One electron on the bare nuclei of C₂H₆N₂ (SMILES C=C(N)N)

The 10 nuclei of C₂H₆N₂ are fixed by this idealized Z-matrix, in bohr and degrees:
C1
C2 C1 2.55
N3 C2 2.55 C1 122
N4 C2 2.55 C1 122 N3 180
H5 C1 2.05 C2 122 N3 180
H6 C1 2.05 C2 122 N3 0
H7 N3 1.9 C2 110 C1 145
H8 N3 1.9 C2 113 C1 20
H9 N4 1.9 C2 113 C1 20
H10 N4 1.9 C2 110 C1 145
One nonrelativistic electron in ℝ³ has H = −½Δ − Σ Zᵢ/rᵢ in atomic units. We enclose the deepest levels of this ion, C₂H₆N₂³¹⁺.

Bounds are rounded outwards (lower ones down, upper ones up). Percentages come from the printed numbers.

Near a nucleus Z, the other 9 attract by Φ + U₁ + U₂ + …, where the multipole Uₗ has the angular mean square (Mₗrˡ)²/(2l+1), so M₁ is the field. Its 1s level should be near e = −Z²/2 − Φ. Distances are shown rounded, but all sums use them unrounded.
C1: Φ = 6/2.55 + 2×7/4.46 + 2×1/2.05 + 2×1/5.91 + 2×1/4.71 ≈ 7.230, so e ≈ −25.230. The fields, 0.92 from C2, 0.35 from N3, 0.35 from N4, 0.24 from H5 and 5 more, combine to M₁ = 1.39; M₂ = 0.492 and M₃ = 0.213.
C2: Φ = 6/2.55 + 2×7/2.55 + 2×1/4.03 + 2×1/3.66 + 2×1/3.73 ≈ 9.422, so e ≈ −27.422. The fields, 1.1 from N3, 1.1 from N4, 0.92 from C1, 0.074 from H7 and 5 more, combine to M₁ = 0.240; M₂ = 0.652 and M₃ = 0.378.
N3 and N4: Φ = 6/4.46 + 6/2.55 + 7/4.33 + 1/6.33 + 1/5.01 + 2×1/1.9 + 1/5.94 + 1/4.51 ≈ 7.117, so e ≈ −31.617. The fields at N3, 0.92 from C2, 0.37 from N4, 0.30 from C1, 0.28 from H7 and 5 more, combine to M₁ = 1.42; M₂ = 0.422 and M₃ = 0.240.

Cutting space into disjoint balls and their exterior, with Neumann conditions, lowers every level. For a nucleus alone in a ball of radius d, the slopes of hydrogen's regular s and p solutions at Zd give floors, in units of Z²: N (d = 0.8) has its first two levels above −0.503×49 and −0.181×49; C (d = 0.9) has its first two levels above −0.504×36 and −0.183×36; H (d = 0.6) has no level under −2.557. In C2's ball the others attract by at most Σ Z/(distance − 0.9) ≈ 6/1.65 + 2×7/1.65 + 2×1/3.13 + 2×1/2.76 + 2×1/2.83, which rounds up to 14.2. The exterior's potential is harmonic, so it is lowest on some ball's surface. For each ball, here are that attraction, the floors under its first two levels, and the floor under the potential on its surface.
ball | others | first | second | surface
C1 | 10.3 | −28.5 | −16.9 | −17.0
C2 | 14.2 | −32.4 | −20.8 | −20.9
N3, N4 | 9.8 | −34.5 | −18.7 | −18.6
H7 (the worst H) | 11.5 | −14.1 | – | −13.2
So at most 4 levels lie under ρ = −20.9, set by C2's surface, and the ground energy is at least −34.5, against −512 for the united atom.

With that count, Temple's lower bound lies about σ²/(−20.9 − e) under the energy of a trial function with variance σ². A plain 1s has σ² ≈ M₁²/Z² + 9M₂²/2Z⁴ + 45M₃²/Z⁶. The factor 1 + Σ Uₗ(1/(lZ²) + r/((l+1)Z)), over l ≤ L, cancels those multipoles and gains about 9M₁²/4Z⁴ + 15M₂²/2Z⁶ + 525M₃²/8Z⁸.
C1: σ² ≈ 1.39²/36 + 0.492²/288 + 0.213²/1037 ≈ 0.055, and with every remainder bounded it is at most 0.056, costing 0.056/4.33 = 0.013. Polarizing gains 0.0034 + 3.9×10⁻⁵ + 1.8×10⁻⁶, and leaves σ² ≤ 0.0014, 0.00020, 0.00013 for L = 1, 2, 3.
C2: σ² ≈ 0.240²/36 + 0.652²/288 + 0.378²/1037 ≈ 0.0032, and with every remainder bounded it is at most 0.0034, costing 0.0034/6.52 = 0.00052. Polarizing gains 0.00010 + 6.8×10⁻⁵ + 5.6×10⁻⁶, and leaves σ² ≤ 0.0017, 0.00018, 1.3×10⁻⁵ for L = 1, 2, 3.
N3 and N4: σ² ≈ 1.42²/49 + 0.422²/534 + 0.240²/2614 ≈ 0.042, and with every remainder bounded it is at most 0.042, costing 0.042/10.7 = 0.0039. Polarizing gains 0.0019 + 1.1×10⁻⁵ + 6.6×10⁻⁷, and leaves σ² ≤ 0.00051, 6.5×10⁻⁵, 3.6×10⁻⁵ for L = 1, 2, 3.

Lehmann's method treats the 4 functions together: if (H−λ)(H−ρ) is negative on the span of m of them, m levels lie between λ and ρ. Terms between sites are bounded by Cauchy–Schwarz. This and Ritz's upper bounds take 0.4 s of interval arithmetic. The table has each level's enclosure without polarization, its widths before rounding as L grows, and the best enclosure.
level | near | L=0 | widths at L=1, 2, 3 | best | width/Φ
1 | N3/N4 | [−31.6207, −31.6167] | 5×10⁻⁵, 6×10⁻⁶, 3×10⁻⁶ | [−31.618632, −31.618628] | 6×10⁻⁵%
2 | N3/N4 | [−31.6207, −31.6167] | 5×10⁻⁵, 6×10⁻⁶, 3×10⁻⁶ | [−31.618632, −31.618628] | 6×10⁻⁵%
3 | C2 | [−27.42214, −27.42163] | 0.0003, 3×10⁻⁵, 3×10⁻⁶ | [−27.421808, −27.421804] | 4×10⁻⁵%
4 | C1 | [−25.244, −25.230] | 0.0003, 4×10⁻⁵, 3×10⁻⁵ | [−25.23374, −25.23371] | 0.0004%

N3 and N4, 4.33 apart, have an element of H − e of at most 4×10⁻⁷ between their functions. Levels 1 and 2 aren't resolved, and differ by at most 4.0×10⁻⁶. The C levels spread over at least 2.18, from C2 up to C1. To more digits C1's e is in [−25.2302658, −25.2302657], so level 4 lies between 0.00344 and 0.00348 below it. The balls' −34.5 was 9.1% too low.